16 electrons in a three-dimensional parabolic dot

N = 16 electrons have H = Σ½(pᵢ² + rᵢ²) + ΣV(rᵢⱼ) on ℝ³, in oscillator units, with V = 10/r for each of 120 pair distances r. This is Hooke's atom with ω = 1/100 in atomic units. E is the ground-state energy.

Bounds are rounded outwards (lower ones down, upper ones up), and the constants in the tangent bound in the safe direction. Gaps come from the printed numbers.

Filling shells gives 2 × 1.5 + 6 × 2.5 + 8 × 3.5 = 46 for V = 0, of which 44.5 is internal. Keeping fractions x of the internal kinetic energy and y of the trap leaves 44.5√(xy).

Tangent: convexity in r² gives 1/r ≥ 3/(2 × 5.5) − r²/(2 × 5.5³). Over 120 pairs that uses 16 × 10/5.5³ ≤ 0.96169 of the trap, so E ≥ 1.5 + 44.5√0.03831 + 1800/5.5, at least 337.48.

Pairs: give them 0.9 of the kinetic energy and 0.99 of the trap, as 1.8p²/16 + 0.99r²/32 + 10/r each. Its levels are certified to be at least 2.8567 if even and 2.8644 if odd, and the Young diagram [2⁸] allows the most even pairs, (120 − 48)/2 = 36. So E ≥ 1.5 + 44.5√(0.1 × 0.01) + 36 × 2.8567 + 84 × 2.8644 ≥ 346.35. Giving them everything, as Hall and Post do, yields 346.87, which is better.

Onsager: centre a countercharge 16 on the centre of mass, ρ = 0, filling a ball of radius 5.5. Its potential is at least 24(1 − ρ²/90.75)/5.5, and its self-energy is 153.6/5.5. Spreading each electron in a ball of radius 5.5/∛16 costs at most 0.9∛16/5.5. As field energy is positive, ΣV + 0.961683 × ½Σρᵢ² ≥ 10 × (41.8909 − 6.5974) up to rounding, so E ≥ 1.5 + 44.5√0.038317 + 352.9350, at least 363.14.

From above, average the C(12, 8) determinants of least quanta at internal frequency Ω. By relative quanta q, with 1/r in units of √(Ω/2π):
q | pairs | ⟨1/r⟩ | product
0 | 721/44 | 2 | 32.773
1 | 666/11 | 4/3 | 80.727
2 | 355/22 | 7/6 | 18.826
3 | 270/11 | 1 | 24.545
4 | 105/44 | 11/12 | 2.188
The sum is 159.059, so the energy is 1.5 + 22.25(Ω + 1/Ω) + 634.554√Ω, and Ω = 0.17 gives E ≤ 397.80.

Relative to the shift 397.80 − 46, the gaps are 17% for the tangent, 14% for pairs and 9.9% for Onsager, so 363.14 ≤ E ≤ 397.80.

For other N:
N | free | tangent point | tangent bound | radius | Onsager | Ω | upper
8 | 18 | 4.4 | 101.02 | 4.4 | 103.75 | 0.21 | 118.39
15 | 42.5 | 5.4 | 302.09 | 5.4 | 323.77 | 0.17 | 356.04
17 | 49.5 | 5.6 | 374.36 | 5.6 | 404.29 | 0.16 | 441.35
32 | 114 | 6.9 | 1097.86 | 6.9 | 1222.74 | 0.13 | 1300.97